The best shape of cluster for the extended Hubbard model on the square lattice with diagonal bonds at n = 8/5

Spin-½ electrons move on an infinite two-dimensional lattice. The bond vectors, in the lattice basis, are of two types:
  α (sides): (1,0), (0,1), with t = 1, V = 3
  β (diagonals): (1,1), (1,−1), with t = 0.5, V = 1.5
Each site has eight bonds.

  H = Σ_bonds [−t T_ij + V n_i n_j] + Σ_sites U d_i,

with T_ij = Σ_σ (c†_iσ c_jσ + h.c.), n_i = n_i↑ + n_i↓ and d_i = n_i↑ n_i↓. Here U = 3. There are n = 8/5 electrons per site, and e is the ground-state energy per site.

Which of these clusters of five sites gives the highest lower bound on e? Sites are named by position, so 10 is the site at (1,0).
  (a) 00 02 11 21 30
  (b) 01 02 03 10 21
  (c) 01 02 11 20 22
  (d) 02 03 10 11 21
  (e) 01 02 10 12 21
  (f) 00 01 02 11 20
  (g) 01 02 10 11 21
  (h) 01 10 11 12 21
  (i) 00 01 02 10 11

Bounds are rounded outwards (lower ones down, upper ones up). Gaps come from the printed numbers.

Averaging a ground state over the lattice's symmetries keeps its energy and gives equivalent terms equal means. So if a cluster operator h has the same total coefficient, for each type of term, as one cell of H − μ Σ n_i, then e − 1.6μ = ⟨h⟩, which is at least the lowest level λ of h over all sectors of particle number and Sᶻ. Each bound has its own best μ, and a cluster's means refer to a mixture of the lowest states of h with the right density. A cell has two α bonds and two β bonds, so with the sites numbered as listed, equal weights are:
cluster | bonds | shape | weight of a bond (α, β) | of a site
(a) | α 34, β 13 23 45 | tree | 2, 2/3 | 1/5
(b) | α 12 23, β 14 45 | path | 1, 1 | 1/5
(c) | α 12 13, β 23 34 35 | triangle, two dangling sites | 1, 2/3 | 1/5
(d) | α 12 34 45, β 14 35 | triangle, two dangling sites | 2/3, 1 | 1/5
(e) | α 12 24, β 13 14 35 45 | triangle, 4-ring | 1, 1/2 | 1/5
(f) | α 12 23 24, β 14 34 45 | two triangles, one dangling site | 2/3, 2/3 | 1/5
(g) | α 12 14 34 45, β 13 24 35 | three triangles | 1/2, 2/3 | 1/5
(h) | α 13 23 34 35, β 12 14 25 45 | four triangles | 1/2, 1/2 | 1/5
(i) | α 12 14 23 25 45, β 15 24 35 | five triangles | 2/5, 2/3 | 1/5

Upper bounds come from trial states. Uncorrelated sites, filled at random so as to minimize just the on-site terms, have energy 24.84. A Hartree–Fock state in a quadrupled cell (local spins up to 0.19, a net spin of 0.05 per site, densities that differ by up to 1.39 on equivalent sites) gives e ≤ 23.5463. Separate strips holding 3/4 of the bonds, in matrix-product states of bond dimension 20, give e ≤ 23.7991. A gap is the distance from a lower bound to 23.5463, relative to the energy 24.84 − 23.5463 = 1.2937 gained over the uncorrelated sites.

Each bound is at its best μ. N lists the particle numbers in one optimal mixture, with uncertified probabilities.
cluster | equal weights | optimized weights | gap | N | seconds
(a) | 5.2262 | 21.5957 | 151% | 7 (0.020), 8 (0.957), 9 (0.022), others (0.001) | 0.3
(b) | 13.8002 | 21.5889 | 151% | 7 (0.023), 8 (0.954), 9 (0.023) | 0.3
(c) | 13.1538 | 22.5374 | 78% | 7 (0.345), 8 (0.311), 9 (0.344) | 0.2
(d) | 16.0053 | 22.5332 | 78% | 7 (0.123), 8 (0.754), 9 (0.123) | 0.2
(e) | 13.7083 | 22.5361 | 78% | 6 (0.006), 7 (0.107), 8 (0.769), 9 (0.118) | 0.3
(f) | 13.9537 | 22.7008 | 65% | 6 (0.056), 7 (0.183), 8 (0.466), 9 (0.295) | 0.1
(g) | 16.1051 | 22.7990 | 58% | 6 (0.04), 7 (0.11), 8 (0.66), 9 (0.19) | 0.2
(h) | 14.1338 | 22.8374 | 55% | 6 (0.05), 8 (0.85), 9 (0.10) | 0.2
(i) | 19.6084 | 23.1612 | 30% | 7 (0.16), 8 (0.68), 9 (0.16) | 0.3

Cluster (i) is best either way. Reweighting helps (a) most, by 16.3695.

The weights of (b), at μ = 40.29, round to
  h = −1.53 T_12 − 0.47 T_23 − 0.63 T_14 − 0.37 T_45 + 1.86 d_1 + 1.28 d_2 − 0.15 d_3 + 0.42 d_4 − 0.41 d_5 + 3.44 n_1 n_2 + 2.56 n_2 n_3 + 2.92 n_1 n_4 + 0.08 n_4 n_5 − 15.02 n_1 − 13.8 n_2 − 4.83 n_3 − 6.57 n_4 − 0.07 n_5.
With 0, 1, 2, … electrons the lowest levels are about 0.00, −16.09, −29.82, −36.58, −41.27, −42.45, −42.76, −42.881, −42.875, −42.874, −41.58. The proved minimum gives e ≥ −42.8811 + 40.29 × 1.6 = 21.5829. A separate certificate, not shown, has less rounded coefficients, and its own minimum over all particle numbers gives 21.5889.

The weights of (h), at μ = 36.67, round to
  h = −2(T_13 + T_23 + T_34 + T_35)/4 − (T_12 + T_14 + T_25 + T_45)/4 + 0.67(d_1 + d_2 + d_4 + d_5)/4 + 2.33 d_3 + 6(n_1 n_3 + n_2 n_3 + n_3 n_4 + n_3 n_5)/4 + 3(n_1 n_2 + n_1 n_4 + n_2 n_5 + n_4 n_5)/4 − 23.23(n_1 + n_2 + n_4 + n_5)/4 − 13.44 n_3.
The levels are about 0.00, −13.58, −24.86, −28.04, −30.83, −33.34, −35.829, −35.78, −35.834, −35.840, −34.34. The proved minimum gives e ≥ −35.8399 + 36.67 × 1.6 = 22.8321. A separate certificate with less rounded coefficients gives 22.8374.

For (i), at μ = 37.22, h is the sum over rows of the coefficient times the average of the operators.
operators | equal share | mean at equal shares (uncertified) | optimized coefficient, rounded
T_ij on α bonds, total −2:
  T_12 | 1/5 | 0.31 | −0.51
  T_14 | 1/5 | −0.02 | −0.49
  T_23 | 1/5 | 0.19 | −0.1
  T_25 | 1/5 | 1.15 | −0.42
  T_45 | 1/5 | −0.06 | −0.48
T_ij on β bonds, total −1:
  T_15 | 1/3 | −0.10 | −0.46
  T_24 | 1/3 | 0.20 | −0.48
  T_35 | 1/3 | −0.06 | −0.06
d_i, total 3:
  d_1 | 1/5 | 0.99 | 0.53
  d_2 | 1/5 | 0.03 | 0.91
  d_3 | 1/5 | 0.99 | 0.1
  d_4 | 1/5 | 0.99 | 0.51
  d_5 | 1/5 | 0.83 | 0.95
n_i n_j on α bonds, total 6:
  n_1 n_2 | 1/5 | 0.42 | 1.64
  n_1 n_4 | 1/5 | 3.96 | 1.23
  n_2 n_3 | 1/5 | 0.43 | 0.7
  n_2 n_5 | 1/5 | 0.19 | 0.97
  n_4 n_5 | 1/5 | 3.60 | 1.46
n_i n_j on β bonds, total 3:
  n_1 n_5 | 1/3 | 3.58 | 1.23
  n_2 n_4 | 1/3 | 0.43 | 1.34
  n_3 n_5 | 1/3 | 3.60 | 0.43
n_i, total −37.22:
  n_1 | 1/5 | 1.99 | −8.41
  n_2 | 1/5 | 0.22 | −9.69
  n_3 | 1/5 | 1.99 | −2.26
  n_4 | 1/5 | 1.99 | −8.26
  n_5 | 1/5 | 1.80 | −8.6
The levels are about 0.00, −10.36, −19.62, −26.12, −31.65, −34.50, −36.374, −36.386, −36.398, −36.406, −35.44. The proved minimum gives e ≥ −36.4059 + 37.22 × 1.6 = 23.1461. A separate certificate with less rounded coefficients gives 23.1612. Equal weights let ⟨n_1 n_4⟩ exceed ⟨n_2 n_5⟩ by 3.77, and the optimum brings both to about 2.42.

The gap 0.3851 of (i) splits among the terms of H by the difference of their uncertified means:
term | coefficient per site | mean in the bound | in the best trial state | part of the gap
T_ij on α bonds | −2 | 0.2657 | 0.2339 | 0.064
T_ij on β bonds | −1 | 0.2576 | 0.0262 | 0.231
d_i | 3 | 0.7175 | 0.7188 | 0.004
n_i n_j on α bonds | 6 | 2.4196 | 2.4337 | 0.085
n_i n_j on β bonds | 3 | 2.4268 | 2.4272 | 0.001

Two shapes can share H, each adding its own λ. Pairing (i) with (a), (b), (c), (d), (e), (f), (g) or (h) gains nothing at this precision.

Result: 23.1612 ≤ e ≤ 23.5463, a gap of 30%. The lower bound comes from the separate certificate for cluster (i).

With U and V tripled, the optimized bounds become (a) 68.8846, (b) 68.7461, (c) 69.8651, (d) 69.8762, (e) 69.8637, (f) 70.2613, (g) 70.3673, (h) 70.3964 and (i) 71.0229, so the lead is unchanged.